Shifting the density of three strictly correlated atoms on 8 sites of a simple cubic lattice

A finite lattice model has three atoms, at most one per site. The sites are A (0,0,0), B (1,0,0), C (4,0,0), D (5,1,0), E (4,0,1), F (5,0,1), G (4,1,1), H (5,1,1). The soft-core pair energy 200/(1 + r⁶/64) is rounded to w = 197, 178, 141, 16, 12, 9, 3, 3, 2, 1, 1 at squared distances r² = 1, 2, 3, 9, 10, 11, 16, 17, 18, 26, 27. For 0 ≤ x ≤ 0.7 the mean occupations are ρ = A 0.3, B 0.2, C 0.8 − x, D 0.7 − x, E 0.5, F x, G 0.1 + x, H 0.4. A plan is a mixture of configurations (lists of occupied sites) with these means, and V(x) is the least mean repulsion of any plan.

The pair energies are
    B  C   D   E   F   G   H
A 197  3   1   3   1   2   1
B     16   3  12   3   9   2
C        178 197 178 178 141
D            141 178 178 197
E                197 197 178
F                    178 197
G                        197

Lower bounds. For a potential u on the sites, let c be the least of repulsion minus summed u over the 56 configurations. Averaging over a plan gives V(x) ≥ c + Σ u_i ρ_i(x), a line of slope u_F + u_G − u_C − u_D. Each u below is optimal at the stated x, and a configuration that attains c is in brackets.
1. At x = 0, u = (0, 11, 371, 371, 353, 371, 371, 353) has c = 145 − 724 = −579 (ACH) and Σuρ = 913.5, so V ≥ 334.5.
2. At x = 0.7, u = (0, 9, 334, 334, 391, 390, 390, 390) has c = 182 − 781 = −599 (AEH) and Σuρ = 893.3 + 112x, so V ≥ 294.3 + 112x.
3. Lines 1 and 2 cross at x ≈ 0.36, where u = (0, 9, 353, 335, 371, 371, 371, 353) has c = 145 − 706 = −561 (ACH) and Σuρ = 882.5 + 54x, so V ≥ 321.5 + 54x.
4. Lines 1 and 3 cross at x ≈ 0.24, where u = (0, 11, 371, 353, 371, 371, 371, 353) has c = 145 − 724 = −579 (ACH) and Σuρ = 909.9 + 18x, so V ≥ 330.9 + 18x.
5. Lines 2 and 3 cross at x ≈ 0.47, where u = (0, 9, 335, 335, 371, 371, 371, 371) has c = 145 − 706 = −561 (ACH) and Σuρ = 875.3 + 72x, so V ≥ 314.3 + 72x.
6. Lines 3 and 4 cross at x ≈ 0.26, where u = (0, 11, 355, 337, 371, 371, 371, 353) has c = 145 − 708 = −563 (ACH) and Σuρ = 885.9 + 50x, so V ≥ 322.9 + 50x.

Upper bounds. At both ends, and wherever the highest line changes, a plan attains it:
x = 0: 0.3 ACH + 0.3 CDE + 0.2 BDE + 0.1 CDG + 0.1 CDH costs 0.3·145 + 0.3·516 + 0.2·156 + 0.1·534 + 0.1·516 = 334.5.
Lines 1 and 4, x = 3.6/18 = 0.2: 0.2 ADE + 0.2 BDE + 0.2 CGH + 0.1 ACH + 0.1 CDE + 0.1 CFG + 0.1 CFH costs 0.2·145 + 0.2·156 + 0.2·516 + 0.1·145 + 0.1·516 + 0.1·534 + 0.1·516 = 334.5.
Lines 4 and 6, x = 8/32 = 0.25: 0.25 ADE + 0.2 BDE + 0.2 CGH + 0.15 CFG + 0.1 CFH + 0.05 ACH + 0.05 CEH costs 0.25·145 + 0.2·156 + 0.2·516 + 0.15·534 + 0.1·516 + 0.05·145 + 0.05·516 = 335.4.
Lines 6 and 3, x = 1.4/4 = 0.35: 0.3 ADE + 0.2 BFG + 0.15 CEH + 0.15 CGH + 0.1 CFH + 0.05 CFG + 0.05 DEG costs 0.3·145 + 0.2·190 + 0.15·516 + 0.15·516 + 0.1·516 + 0.05·534 + 0.05·516 = 340.4.
Lines 3 and 5, x = 7.2/18 = 0.4: 0.2 ADE + 0.2 BFG + 0.2 CEH + 0.1 AFG + 0.1 CFH + 0.1 CGH + 0.1 DEG costs 0.2·145 + 0.2·190 + 0.2·516 + 0.1·181 + 0.1·516 + 0.1·516 + 0.1·516 = 343.1.
Lines 5 and 2, x = 20/40 = 0.5: 0.3 AFG + 0.3 CEH + 0.2 BFG + 0.1 DEG + 0.1 DEH costs 0.3·181 + 0.3·516 + 0.2·190 + 0.1·516 + 0.1·516 = 350.3.
x = 0.7: 0.3 AFG + 0.2 BFG + 0.2 EGH + 0.1 CEH + 0.1 EFG + 0.1 EFH costs 0.3·181 + 0.2·190 + 0.2·572 + 0.1·516 + 0.1·572 + 0.1·572 = 372.7.
Mixing neighbouring plans attains it in between, so V is exact throughout. Its greatest sag below its end-to-end chord is 13.23, and relative to that the largest gap was 48% with 2 lines, 9.4% with 3 or 4 and 2.7% with 5.

At a kink two potentials are optimal, so their difference stops a combination of counts n from fluctuating:
x | slope | in every optimal plan
0.2 | 0 → 18 | n(E) − n(D) = 0
0.25 | 18 → 50 | n(CD) = 1
0.35 | 50 → 54 | n(BCD) = 1
0.4 | 54 → 72 | n(H) − n(C) = 0
0.5 | 72 → 112 | n(E) − 19n(AB) − 20n(CD) = −19, and also n(ABCD) = 1
For any bias b between 72 and 112, V(x) − bx is least at x = 0.5.